Is there a gap in a qubit chain with the moves 001 ↔ 010 and 011 ↔ 101 ↔ 110?

Each site of an infinite chain has the states |0⟩, |1⟩, and H = Σhᵢ, where hᵢ acts on 3 consecutive sites as P₁ + P₂ + P₃, with orthogonal projectors on
P₁: 3|001⟩ − |010⟩
P₂: 2|011⟩ − |101⟩ − |110⟩
P₃: |111⟩
Bound Δ, the infimum of the positive spectrum over all finite defects and domain walls between zero-energy states.

All bounds are rounded outwards (lower ones down, upper ones up). The percentage width comes from the printed bounds, as does the percentage after “at least”, which is rounded down.

The moves conserve the count N(1). Up to period 3, the repeating pattern on which no term acts is 0.

Upper bounds. H maps a finite defect in such patterns only to other shapes and positions of it, and any positive level among these is at least Δ (z is the Bloch phase per step, tried at ±1). A search of hundreds of defects for low levels gave this example:
- …000 1 000… only hops, in steps of 1. On it 10H = 10 − 3z − 3z⁻¹. At z = 1 this is 2/5.

On 4 sites, h₁+h₂ splits the strings on which it acts into connected classes:
0001 0010 0100: [[9,−3,0], [−3,10,−3], [0,−3,1]]/10, eigenvalues 0, 7/10, 13/10
0011 0101 0110 1001 1010 1100: [[47,−19,−10,0,0,0], [−19,8,5,0,0,0], [−10,5,25,0,−10,−10], [0,0,0,27,−9,0], [0,0,−10,−9,8,5], [0,0,−10,0,5,5]]/30, characteristic polynomial x²(3600x⁴ − 14400x³ + 18200x² − 7600x + 249), eigenvalues 0 (×2), 0.0357, 0.879, 1.12, 1.96
0111 1011 1101 1110: [[10,−2,−2,0], [−2,5,−1,−2], [−2,−1,2,1], [0,−2,1,7]]/6, characteristic polynomial 36x⁴ − 144x³ + 185x² − 82x + 9, eigenvalues 0.162, 0.602, 1.40, 1.84
1111: 2

On 5 sites, h₁+h₂+h₃ has these classes:
00001 00010 00100 01000: [[9,−3,0,0], [−3,10,−3,0], [0,−3,10,−3], [0,0,−3,1]]/10, characteristic polynomial x(x − 1)(50x² − 100x + 41), eigenvalues 0, (10 − 3√2)/10, 1, (10 + 3√2)/10
the 10 strings connected to 00011: eigenvalues 0, 0.00634, 0.0428, 0.601, 0.677, …
the 10 strings connected to 00111: eigenvalues 0.0329, 0.156, 0.552, 0.605, …
01111 10111 11011 11101 11110: [[16,−2,−2,0,0], [−2,11,−1,−2,0], [−2,−1,6,−1,−2], [0,−2,−1,8,1], [0,0,−2,1,13]]/6, characteristic polynomial 54x⁵ − 486x⁴ + 1674x³ − 2738x² + 2106x − 603, eigenvalues 0.733, 1.22, 1.92, 2.28, …
11111: 3

Lower bounds. Let εₘ be the least nonzero level of m consecutive terms with open ends. Terms more than 2 apart commute, so their products are ≥ 0, and ‖h‖ ≤ 1. Squaring the block and adding its translates, as Knabe did, then gives Δ ≥ (mεₘ − 2²)/(m − 2), which no length below makes positive. More flexibly, a semidefinite program makes Σᵢⱼhᵢhⱼ/(m − |i − j|) − γΣhᵢ/m + Y⊗1 − 1⊗Y ≥ 0 on the block, where Y acts on the excited states of m − 1 terms, within each class of strings that they connect. Over all translates Y cancels and only distant products are missing, so H² ≥ γH and Δ ≥ γ.
m | largest matrix | εₘ ≥ | in the class of | unknowns in Y | γ | seconds
3 | 10 | 0.00633 | 00011 | 24 | fails (≈ −0.32) | 0.02
4 | 20 | 0.00676 | 000011 | 122 | 0.0248 | 0.04
5 | 35 | 0.00677 | 0000011 | 467 | 0.101 | 0.1
6 | 70 | 0.00677 | 00000011 | 1745 | 0.136 | 1
7 | 126 | 0.00677 | 000000011 | 6519 | 0.170 | 57
8 | 252 | 0.00677 | 0000000011 | – | not run | 0.1

What mattered at m = 6. Each version of that inequality is limited by a worst block state (uncertified), whose products at distance 0, 1, … add up to about the best γ, in units of its energy. With Y = 0 it has 32, 24, 41, 3, <1, ≈0% of its energy on successive terms, whereas Y forces equal shares.
version | % of its energy in the leading parts of h | products by distance | γ
Y = 0 | P₂: 51, P₁: 49 | 1.000, −0.831, −0.438, 0.001, ≈0, ≈0 | none
no products beyond distance 2 | P₂: 76, P₁: 18, P₃: 6 | 1.000, −0.797, −0.254 | none
full | P₂: 76, P₃: 14, P₁: 10 | 1.000, −1.065, 0.107, 0.054, 0.020, 0.020 | 0.136

So 0.170 ≤ Δ ≤ 2/5, a width of 58% of the upper bound. The level ε₈ ≤ 0.00678, with 23, 28, 45, 4, <1, ≈0, ≈0, ≈0% of its energy on successive terms, lies at least 96% below Δ: the ends put it inside the bulk gap.